The transverse-field Ising model on a polyhedron of 16 triangles and 4 pentagons, at Γ = 1

With Pauli matrices on 16 sites, H = C − Γ Σ Xᵢ and C = Σ J ZᵢZⱼ over 34 bonds:
J = 2 on 1–8, 1–14, 2–3, 2–5, 3–13, 4–6, 4–12, 5–7, 6–10, 7–8, 9–10, 9–15, 11–12, 11–16, 13–14, 15–16
J = 1 on 3–4, 3–5, 4–5, 6–7, 6–9, 7–9, 8–14, 8–15, 12–13, 12–16, 13–16, 14–15
J = −1 on 1–2, 3–12, 5–6, 8–9, 10–11, 14–16
Bound the lowest energy E₀.

Bounds are rounded outwards (lower ones down, upper ones up), and the values g(b) are rounded down before they are summed. Errors come from the printed bounds.

C is least, −42, in 2 configurations, such as {1,2,4,7,10,11,13,15} down, which frustrates 3–5, 6–9, 8–14, 12–16. So −42 − 16×1 = −58 ≤ E₀ ≤ −42. Give each site half of its bonds' energy, of size at most ½Σ|J|. Xᵢ anticommutes with that, so E₀ ≥ −4×√(1² + 2.5²) − 4×√(1² + 3²) − 8×√(1² + 3.5²) ≥ −52.540. That ignores frustration. Sharing out only 0.5C, and bounding the rest by C's minimum, E₀ ≥ −0.5×42 − 4×√(1² + 1.25²) − 4×√(1² + 1.5²) − 8×√(1² + 1.75²) ≥ −50.739.

No off-diagonal element is positive, so E₀ ≥ min Hψ/ψ over configurations, for any ψ > 0 (Barta). Take ψ = r^(C/2) with r = 0.723. If flipping site i raises C by 2bᵢ, then Hψ/ψ = Σ g(bᵢ) with g(b) = −b/2 − 0.723ᵇ, which is at least −3.604 at b = 7, −3.143 at 6, −2.698 at 5, −2.274 at 4, −1.878 at 3, −1.523 at 2, −1.223 at 1, −1 at 0, −0.884 at −1, −0.914 at −2, −1.146 at −3, −1.66 at −4, −2.562 at −5, −4.002 at −6, −6.184 at −7. The worst configuration at 9 of the 35 values of C:
C | configurations | down spins of the worst | Hψ/ψ
−42 | 2 | {1,2,4,7,10,11,13,15} | 4g(6) + 12g(5) ≥ −44.948
−32 | 24 | {1,2,4,7,10,13,15} | 4g(6) + 8g(5) + g(3) + 2g(1) + g(−5) ≥ −41.042
−30 | 24 | {1,2,4,7,10,11,13} | 3g(6) + 8g(5) + 2g(3) + 2g(1) + g(−6) ≥ −41.217
−18 | 562 | {3,5,6,8,9,14} | g(6) + 7g(5) + 2g(3) + 3g(2) + g(−3) + 2g(−7) ≥ −43.868
−12 | 2544 | {3,5,6,8,9} | g(7) + g(6) + 5g(5) + g(3) + g(2) + g(1) + g(0) + g(−2) + 2g(−3) + g(−5) + g(−7) ≥ −37.813
0 | 5432 | {5,8,11,13} | g(6) + 2g(5) + g(3) + g(2) + 6g(1) + 2g(−4) + g(−5) + 2g(−7) ≥ −37.528
6 | 4778 | {3,5,8,14} | 2g(5) + 4g(3) + 2g(2) + 2g(−2) + 2g(−3) + 4g(−7) ≥ −44.81
12 | 2360 | {3,5,8} | 2g(5) + 2g(3) + g(2) + g(1) + 2g(−2) + 3g(−3) + g(−4) + g(−5) + 3g(−7) ≥ −39.938
38 | 2 | {} | 4g(−3) + 8g(−5) + 4g(−6) ≥ −41.088
The other 26 values of C give at least −42.198, so Barta's bound is E₀ ≥ −44.948.

The eigenvector certifies −43.54115 ≤ E₀ ≤ −43.54114. It has mean X ≈ 0.19, and weight ≈ 0.86 on the 2 minima of C. Optimized Barta and Rayleigh bounds, with sizes counted after symmetry, and errors from that upper end relative to the 1.54114 that it gains below −42:
  log ψ ∝ C (1 parameter, 0.1 s): −44.936 (91%) and −43.064 (31%)
  a weight per bond (6 parameters, 0.2 s): −43.876 (22%) and −43.268 (18%)
  + ZᵢZⱼ at distance 2 (14 parameters, 0.2 s): −43.623 (5.3%) and −43.506 (2.3%)
  + all ZᵢZⱼ (21 parameters, 0.2 s): −43.602 (3.9%) and −43.519 (1.4%)
  + any function of each bᵢ (29 parameters, 0.9 s): −43.5484 (0.47%) and −43.5375 (0.24%)
Minimizing ⟨H⟩ subject only to ⟨O†O⟩ ≥ 0 needs no enumeration. It gives −43.785 (16%; 66 moments) with O spanned by 1 and single Paulis, −43.785 (16%; 193 moments, 0.1 s) with bond ZZ too and −43.5441 (0.19%; 1627 moments, 6 s) with all bond strings.

The two simple lower bounds at other fields, each retuned, with wC shared out among the sites and the rest bounded by C's minimum:
Γ | w | anticommutation ≥ | r | Barta ≥ | E₀ ≤
0.25 | 0.15 | −44.22 | 0.583 | −42.25 | −42.09
3 | 1 | −69.47 | 0.8569 | −63.39 | −56.68
10 | 1 | −167.76 | 0.9513 | −165.14 | −162.05